Testing a local energy with a kink for a linear-plus-quadratic potential on the line

(a) A particle on the line has H = −d²/dx² + V with V = x² − |x|/4 (ħ²/2m = 1). E₀ is its lowest energy. It is claimed that ξ = exp(|x|/2 − x²/2) has Hξ/ξ ≥ C = 3/4 for x ≠ 0, and hence that E₀ ≥ C. Check the argument and its conclusion.
(b) As in (a), with V = x² − |x|.

Bounds are rounded outwards (lower ones down, upper ones up). Gaps and percentages come from the rounded numbers as printed.

(a) The ground state has no node, so work among even states. By symmetry all formulas are written for x > 0.

With W = −ξ′/ξ = x − 1/2 and U = V + W′ − W²,
  W′ = 1 and W² = x² − x + 1/4
  U = 3x/4 + 3/4
  U − 3/4 = 3x/4 ≥ 0
so the premise is right. But W jumps from 1/2 to −1/2 at the origin, which adds −δ(x) to U. The argument proves only H + δ(x) ≥ 3/4.

For real W(x), integrating ‖ψ′ + Wψ‖² by parts gives H = A†A + U, with A = d/dx + W and U = V + W′ − W² (W(0) = 0 leaves no boundary term). As A†A ≥ 0, E₀ ≥ inf U, and a number lies under U if the difference can be written with no negative term. With W = ax, U = (1 − a²)x² − x/4 + a, and inf U is largest near a = 0.912. For W = 7x/8,
  W′ = 7/8 and W² = 49x²/64
  U = 15x²/64 − x/4 + 7/8
  U − 4/5 = 15x²/64 − x/4 + 3/40 = (15/64)(x − 8/15)² + 1/120 ≥ 0
so E₀ ≥ 4/5 = 0.8. That exceeds C, so the conclusion happens to be true.

Upper bound. The mean energy of any trial state is at least E₀. The state ψ = e^(−a²x²/2) has ⟨xⁿ⁺²⟩/⟨xⁿ⟩ = (n + 1)/(2a²) and ⟨x⟩ = 1/(√π·a), and kinetic energy a²/2. So ⟨H⟩ = a²/2 + 1/(2a²) − 1/(4√π·a), which has a minimum near a = 0.964, and a = 19/20 gives E₀ ≤ 361/800 + 200/361 − 5/(19√π) < 0.8568.

So 0.8000 ≤ E₀ ≤ 0.8568, a gap of 6.5% of the zero-point energy (0.872). Numerically (uncertified) E₀ ≈ 0.85622. On the same scale the lower bound misses it by 6.4%, and the upper by 0.067%. C = 0.75 lies below the numerical E₀ by 12% of that scale.

(b) With W = −ξ′/ξ = x − 1/2 and U = V + W′ − W²,
  W′ = 1 and W² = x² − x + 1/4
  U = 3/4
so the premise is right. But W jumps from 1/2 to −1/2 at the origin, which adds −δ(x) to U. The argument proves only H + δ(x) ≥ 3/4.

The state ψ = e^(−a²x²/2) has ⟨xⁿ⁺²⟩/⟨xⁿ⟩ = (n + 1)/(2a²) and ⟨x⟩ = 1/(√π·a), and kinetic energy a²/2. So ⟨H⟩ = a²/2 + 1/(2a²) − 1/(√π·a), which has a minimum near a = 0.849, and a = 5/6 gives E₀ ≤ 25/72 + 18/25 − 6/(5√π) < 0.3902. That is less than C, so the conclusion is false.

A valid lower bound. With W = ax, U = (1 − a²)x² − x + a, and inf U is largest near a = 0.655. For W = 2x/3,
  W′ = 2/3 and W² = 4x²/9
  U = 5x²/9 − x + 2/3
  U − 13/60 = 5x²/9 − x + 9/20 = (5/9)(x − 9/10)² ≥ 0
so E₀ ≥ 13/60 > 0.2166.

So 0.2166 ≤ E₀ ≤ 0.3902, a gap of 27% of the zero-point energy (0.636). Numerically (uncertified) E₀ ≈ 0.38553. On the same scale the lower bound misses it by 27%, and the upper by 0.73%. C = 0.75 lies above the numerical E₀ by 57% of that scale.